Four strictly correlated electrons in a harmonic wire

On a continuous line, ρ is the density of oscillator levels of unit length, occupied by 1 in n = 0, 2 in n = 3 and 1 in n = 4. Pairs at distance d repel with w = 1/(d + 1). V is the least mean repulsion of any plan, a joint distribution of the four positions with density ρ.

Bounds on the repulsion are rounded outwards (lower ones down, upper ones up), but the terms of a sum to the nearest. Gaps come from the printed numbers.

Let N(x) be the mean number to the left of x. For falling, convex w, Seidl's plan is optimal (Colombo, De Pascale and Di Marino): draw t uniformly from (0, 1), and put the electrons where N(x) = t, t + 1, t + 2 and t + 3. It keeps the count in every interval as steady as whole numbers allow. Here the electrons' territories meet at x = −1.55, 0.00 and 1.55.

To bound its energy, cut t into K equal slices. Since w is convex, a pair's mean repulsion in a slice is at least w at its mean distance (Jensen), and at most the chord of w there, drawn across all distances that the positions' ranges allow (w at the least, if they are unbounded). For K = 5, with the chords from unrounded positions:
t | ranges of the positions | mean positions | repulsion ≥ | ≤
0 to 0.2 | −∞ to −2.65, −1.55 to −0.98, 0.00 to 0.25, 1.55 to 1.92 | −2.93, −1.23, 0.13, 1.76 | 0.37037 + 0.24631 + 0.17575 + 0.42373 + 0.25063 + 0.38023 ≥ 1.847 | 2.022
0.2 to 0.4 | −2.65 to −2.37, −0.98 to −0.71, 0.25 to 0.48, 1.92 to 2.15 | −2.4982, −0.8354, 0.3692, 2.0351 | 0.3755 + 0.2586 + 0.1807 + 0.4536 + 0.2584 + 0.3751 ≥ 1.901 | 1.918
0.4 to 0.6 | −2.37 to −2.15, −0.71 to −0.48, 0.48 to 0.71, 2.15 to 2.37 | −2.26, −0.59, 0.59, 2.26 | 0.3745 + 0.2597 + 0.1812 + 0.4587 + 0.2597 + 0.3745 ≥ 1.908 | 1.922
0.6 to 0.8 | −2.15 to −1.92, −0.48 to −0.25, 0.71 to 0.98, 2.37 to 2.65 | −2.0351, −0.3692, 0.8354, 2.4982 | 0.3751 + 0.2584 + 0.1807 + 0.4536 + 0.2586 + 0.3755 ≥ 1.901 | 1.918
0.8 to 1 | −1.92 to −1.55, −0.25 to 0.00, 0.98 to 1.55, 2.65 to ∞ | −1.76, −0.13, 1.23, 2.93 | 0.38023 + 0.25063 + 0.17575 + 0.42373 + 0.24631 + 0.37037 ≥ 1.847 | 2.022

Averaging over the slices, with the last upper bound standing for V in gap/V:
K | V ≥ | V ≤ | gap/V | time
1 | 1.88 | 3.72 | 98% | 0.03 s
2 | 1.88 | 2.27 | 21% | 0.04 s
5 | 1.8808 | 1.9604 | 4.2% | 0.07 s
20 | 1.8821 | 1.8904 | 0.44% | 0.3 s
100 | 1.88230 | 1.88316 | 0.046% | 1 s
500 | 1.882333 | 1.882448 | 0.0061% | 7 s

The dual certificate is the Kantorovich potential u, whose slope at x is the leftward force from the other electrons when one is at x. With u(−∞) = 0, uncertified and from unrounded positions:
x | ρ | N(x) | the others | u′ | u
−3 | 0.23 | 0.061 | −1.3, 0.1, 1.7 | 0.23 | 0.83
−2.5 | 0.73 | 0.295 | −0.8, 0.4, 2.0 | 0.24 | 0.95
−2 | 0.85 | 0.732 | −0.3, 0.9, 2.5 | 0.24 | 1.07
−1.5 | 0.30 | 1.017 | −3.3, 0.0, 1.6 | 0.09 | 1.18
−1 | 0.56 | 1.188 | −2.7, 0.2, 1.9 | 0.12 | 1.24
−0.5 | 0.90 | 1.585 | −2.2, 0.7, 2.4 | 0.13 | 1.30
0.5 | 0.90 | 2.415 | −2.4, −0.7, 2.2 | −0.13 | 1.30
1 | 0.56 | 2.812 | −1.9, −0.2, 2.7 | −0.12 | 1.24
1.5 | 0.30 | 2.983 | −1.6, 0.0, 3.3 | −0.09 | 1.18
2 | 0.85 | 3.268 | −2.5, −0.9, 0.3 | −0.24 | 1.07
2.5 | 0.73 | 3.705 | −2.0, −0.4, 0.8 | −0.24 | 0.95
3 | 0.23 | 3.939 | −1.7, −0.1, 1.3 | −0.23 | 0.83